Temple and Schur bounds for Fe₂Ni₂ as an open chain of 4

Sites 1, 4 are Fe³⁺ (s = 5/2); sites 2, 3 are Ni²⁺ (s = 1). H = Σ J Sᵢ·Sⱼ over 3 bonds (model values, cm⁻¹):
J = 16 on 2–3
J = 9 on 1–2
J = 8 on 3–4
Bound E(S), the lowest energy of total spin S, and find the ground state's spin.

Bounds are rounded outwards (lower ones down, upper ones up), and the squared elements w and the terms of Schur's sum are rounded up. Errors and differences come from the printed numbers.

With S(…) summing spins, H is H₀ = 9 S₁·S₂ + 8 S₃·S₄ plus V = 16 S₂·S₃. If S(1,2) and S(3,4) have spins a and b, H₀ has Kambe's levels ε = 4.5 a(a+1) + 4 b(b+1) − 91.375. Also 16 S₂·S₃ ≥ −16×1×(1 + 1) = −32.

By Weyl, a sector's nth level is at least its nth ε − 32; ρ is this bound for n = 2. Its first Kambe state has ⟨H⟩ = η ≥ E, where each bond of V adds J × projection factors × the dot product of the groups it joins. V's squared elements w to other states follow from 6j symbols, and only nonzero ones are listed. Temple gives E ≥ η − Σw/(ρ − η) if η < ρ. The Schur complement gives E ≥ L if L < ρ and Σ w/(ε − 32 − L) ≤ η − L.

S = 0, 3 multiplets: (a, b) = (3/2, 3/2) at ε = −59.5, (5/2, 5/2) at −17, (7/2, 7/2) at 42.5.
  η = −59.5 + 16×(−2/5)×(−2/5)×(−15/4) = −69.1, and ρ = −49.
  To (5/2, 5/2) at −17: w = 16²×98/75 < 334.51
  Temple: E ≥ −69.1 − 334.51/20.1 ≥ −85.75.
  Schur: L = −79.92 works, as 334.51/30.92 ≤ 10.8186 ≤ 10.82.

S = 1, 7 multiplets: (a, b) = (3/2, 3/2) at ε = −59.5, (3/2, 5/2) at −39.5, (5/2, 3/2) at −37, (5/2, 5/2) at −17, …
  η = −59.5 + 16×(−2/5)×(−2/5)×(−11/4) = −66.54, and ρ = −71.5.
  To (3/2, 5/2) at −39.5: w = 16²×84/625 < 34.41
  To (5/2, 3/2) at −37: w = 16²×84/625 < 34.41
  To (5/2, 5/2) at −17: w = 16²×686/625 < 281
  Temple fails, as η ≥ ρ.
  Schur: L = −81.44 works, as 34.41/9.94 + 34.41/12.44 + 281/32.44 ≤ 3.462 + 2.767 + 8.663 = 14.892 ≤ 14.9.

S = 2, 9 multiplets: (a, b) = (3/2, 3/2) at ε = −59.5, (3/2, 5/2) at −39.5, (5/2, 3/2) at −37, (5/2, 5/2) at −17, …
  η = −59.5 + 16×(−2/5)×(−2/5)×(−3/4) = −61.42, and ρ = −71.5.
  To (3/2, 5/2) at −39.5: w = 16²×196/625 < 80.29
  To (5/2, 3/2) at −37: w = 16²×196/625 < 80.29
  To (5/2, 5/2) at −17: w = 16²×1372/1875 < 187.4
  Temple fails, as η ≥ ρ.
  Schur: L = −81.56 works, as 80.29/10.06 + 80.29/12.56 + 187.4/32.56 ≤ 7.982 + 6.393 + 5.756 = 20.131 ≤ 20.14.

S = 3, 9 multiplets: (a, b) = (3/2, 3/2) at ε = −59.5, (3/2, 5/2) at −39.5, (5/2, 3/2) at −37, (5/2, 5/2) at −17, …
  η = −59.5 + 16×(−2/5)×(−2/5)×(9/4) = −53.74, and ρ = −71.5.
  To (3/2, 5/2) at −39.5: w = 16²×224/625 < 91.76
  To (5/2, 3/2) at −37: w = 16²×224/625 < 91.76
  To (5/2, 5/2) at −17: w = 16²×196/625 < 80.29
  Temple fails, as η ≥ ρ.
  Schur: L = −78.69 works, as 91.76/7.19 + 91.76/9.69 + 80.29/29.69 ≤ 12.763 + 9.47 + 2.705 = 24.938 ≤ 24.95.

Diagonalization certifies −75.226 ≤ E(0) ≤ −75.225. Errors from that upper end, relative to η − E ≈ −69.1 + 75.225 = 6.125, with Schur and Ritz keeping the lowest Kambe states exactly:
  Weyl: ≥ −91.5 (266%)
  Temple: ≥ −85.75 (172%)
  1 state: ≥ −79.92 (77%), ≤ −69.1 (100%)
  2 states: ≥ −75.251 (0.42%), ≤ −75.04 (3.0%)
Second-order perturbation theory, −69.1 − 334.51/42.5 ≈ −76.97, is too low by 28% of η − E.

For other spins Weyl gives E(4) ≥ −71.5 from (3/2, 5/2), E(5) ≥ −49 from (5/2, 5/2), E(6) ≥ −21 from (5/2, 7/2), and no less for the rest. That leaves S = 0, 1, 2 and 3 open. With every sector diagonalized, E(0) ≤ −75.225 and any other spin has E ≥ −74.131, so 0 is lowest, by at least 1.094 cm⁻¹.